Three lower bounds compared for a well between two plateaus

(a) A particle on the line has H = −d²/dx² + V with V = 60 tanh⁴x − (1/2) tanh²x + (1/2) tanh x (ħ²/2m = 1). E₀ is its lowest energy. Bound E₀ by a solvable potential, by a factorization and by Temple's inequality.
(b) As in (a), with V = 60 tanh⁴x − (1/2) tanh²x + tanh x.

Bounds are rounded outwards (lower ones down, upper ones up), and energy variances are rounded up. Gaps, percentages and ratios of misses come from the rounded numbers as printed.

(a) Put t = tanh x ∈ (−1, 1), so that t′ = 1 − t² and V = 60t⁴ − t²/2 + t/2, which tends to 59 on the left and 60 on the right.

The Rosen–Morse potential V₀ = 12t² + 3t/5 has levels eₙ = 12 − (3 − n)² − (9/100)/(3 − n)² while 3 − n > √30/10, and a continuum from 57/5. Since
  V − V₀ + 409/540 = 60t⁴ − 25t²/2 − t/10 + 409/540 = (t − 1/3)²[60(t + 1/3)² + 3/20] + 41t²/60 ≥ 0
min–max gives E₀ ≥ 299/100 − 409/540 = 1507/675.

For real W(x), integrating ‖ψ′ + Wψ‖² by parts gives H = A†A + U, with A = d/dx + W and U = V + W′ − W². As A†A ≥ 0, E₀ ≥ inf U, and a number lies under U if the difference can be written with no negative term. With W = kt³ + bt + a, U = −k²t⁶ + (−2bk − 3k + 60)t⁴ − 2akt³ + (−b² − b + 3k − 1/2)t² + (1/2 − 2ab)t + b − a², and inf U is largest near a = 0.0658, b = 3.41 and k = 4.05. For W = 4t³ + 17t/5 + 3/50,
  W′ = −12t⁴ + 43t²/5 + 17/5 and W² = 16t⁶ + 136t⁴/5 + 12t³/25 + 289t²/25 + 51t/125 + 9/2500
  U = −16t⁶ + 104t⁴/5 − 12t³/25 − 173t²/50 + 23t/250 + 8491/2500
  U − 16/5 = (t + 3/10)²[(t − 3/10)²[16(t + 1)(1 − t) + 552/1225] + (72/49)(t − 139/300)²] + (79t/3125 + 869/25000) ≥ 0
so E₀ ≥ 16/5 = 3.2.

Let E₁ be the bottom of the rest of the spectrum. The Rosen–Morse potential V₀ = 143t²/4 has levels eₙ = 143/4 − (11/2 − n)² while 11/2 − n > 0, and a continuum from 143/4. Since
  V − V₀ + 6 = 60t⁴ − 145t²/4 + t/2 + 6 = (t + 11/20)²[60(t − 11/20)² + 1/20] + (89t/200 + 989/2000) ≥ 0
min–max gives E₁ ≥ 31/2 − 6 = 19/2. If E₁ ≥ ρ, then (H − E₀)(H − ρ) ≥ 0, so a state of mean energy η < ρ and variance σ² gives Temple's bounds η − σ²/(ρ − η) ≤ E₀ ≤ η.

For ψ = φ = sech⁵x, (H − 5)ψ = (60t⁴ − 61t²/2 + t/2)φ. Averaging over the normalized φ², (n + 10)⟨tⁿ⁺¹⟩ = n⟨tⁿ⁻¹⟩, so ⟨t⟩ = 0, ⟨t²⟩ = 1/11, ⟨t³⟩ = 0, ⟨t⁴⟩ = 3/143, ⟨t⁵⟩ = 0, ⟨t⁶⟩ = 1/143 and ⟨t⁸⟩ = 7/2431. Then
  (ψ, (H − 5)ψ) = ⟨60t⁴ − 61t²/2 + t/2⟩ = 180/143 − 61/22 = −433/286
  ‖(H − 5)ψ‖² = ⟨3600t⁸ − 3660t⁶ + 60t⁵ + 3721t⁴/4 − 61t³/2 + t²/4⟩ = 25200/2431 − 3660/143 + 11163/572 + 1/44 = 806/187
so η = 5 − 433/286 = 997/286 and σ² = 806/187 − (433/286)² < 2.02. Thus E₀ ≥ 997/286 − 2.02/(19/2 − 997/286) > 3.150.

So 3.200 ≤ E₀ ≤ 3.487, a gap of 8.2% of the zero-point energy (3.48). Numerically (uncertified) E₀ ≈ 3.4195. On the same scale the lower bounds 2.232, 3.200 and 3.150 miss it by 34%, 6.3% and 7.7%, and the upper by 1.9%. Here the factorization comes 0.2695/0.2195 ≈ 1.2 times closer than Temple's inequality.

(b) Put t = tanh x ∈ (−1, 1), so that t′ = 1 − t² and V = 60t⁴ − t²/2 + t, which tends to 117/2 on the left and 121/2 on the right.

The Rosen–Morse potential V₀ = 336t²/25 + 32t/25 has levels eₙ = 336/25 − (16/5 − n)² − (256/625)/(16/5 − n)² while 16/5 − n > 4/5, and a continuum from 304/25. Since
  V − V₀ + 1 = 60t⁴ − 697t²/50 − 7t/25 + 1 = 60(t² − 1/8)² + (53/50)(t − 7/53)² + 933/21200 ≥ 0
min–max gives E₀ ≥ 79/25 − 1 = 54/25.

With W = bt³ + at, U = −b²t⁶ + (−2ab − 3b + 60)t⁴ + (−a² − a + 3b − 1/2)t² + t + a, and inf U is largest near a = 3.26 and b = 4.20. For W = 4t³ + 10t/3,
  W′ = −12t⁴ + 26t²/3 + 10/3 and W² = 16t⁶ + 80t⁴/3 + 100t²/9
  U = −16t⁶ + 64t⁴/3 − 53t²/18 + t + 10/3
  U − 29/10 = −16t⁶ + 64t⁴/3 − 53t²/18 + t + 13/30 = (t + 1/3)²[(t − 1/3)²[16(t + 1)(1 − t) + 16/9] + 365/702] + (80/117)(t + 43/90)² ≥ 0
so E₀ ≥ 29/10 = 2.9.

The Rosen–Morse potential V₀ = 143t²/4 + 11t/8 has levels eₙ = 143/4 − (11/2 − n)² − (121/256)/(11/2 − n)² while 11/2 − n > √11/4, and a continuum from 275/8. Since
  V − V₀ + 35/6 = 60t⁴ − 145t²/4 − 3t/8 + 35/6 = (t − 11/20)²[60(t + 11/20)² + 1/20] + (1967/6000 − 8t/25) ≥ 0
min–max gives E₁ ≥ 80231/5184 − 35/6 = 49991/5184 > 19/2.

For ψ = φ = (sech x)^(9/2), (H − 9/2)ψ = (60t⁴ − 101t²/4 + t)φ. Averaging over the normalized φ², (n + 9)⟨tⁿ⁺¹⟩ = n⟨tⁿ⁻¹⟩, so ⟨t⟩ = 0, ⟨t²⟩ = 1/10, ⟨t³⟩ = 0, ⟨t⁴⟩ = 1/40, ⟨t⁵⟩ = 0, ⟨t⁶⟩ = 1/112 and ⟨t⁸⟩ = 1/256. Then
  (ψ, (H − 9/2)ψ) = ⟨60t⁴ − 101t²/4 + t⟩ = 3/2 − 101/40 = −41/40
  ‖(H − 9/2)ψ‖² = ⟨3600t⁸ − 3030t⁶ + 120t⁵ + 10201t⁴/16 − 101t³/2 + t²⟩ = 225/16 − 1515/56 + 10201/640 + 1/10 = 2731/896
so η = 9/2 − 41/40 = 139/40 and σ² = 2731/896 − (41/40)² < 2. Thus E₀ ≥ 139/40 − 2/(19/2 − 139/40) = 30299/9640 > 3.14.

So 3.14 ≤ E₀ ≤ 3.48, a gap of 9.6% of the zero-point energy (3.54). Numerically (uncertified) E₀ ≈ 3.410. On the same scale the lower bounds 2.16, 2.90 and 3.14 miss it by 35%, 14% and 7.6%, and the upper by 2.0%. Here Temple's inequality comes 0.51/0.27 ≈ 1.9 times closer than the factorization.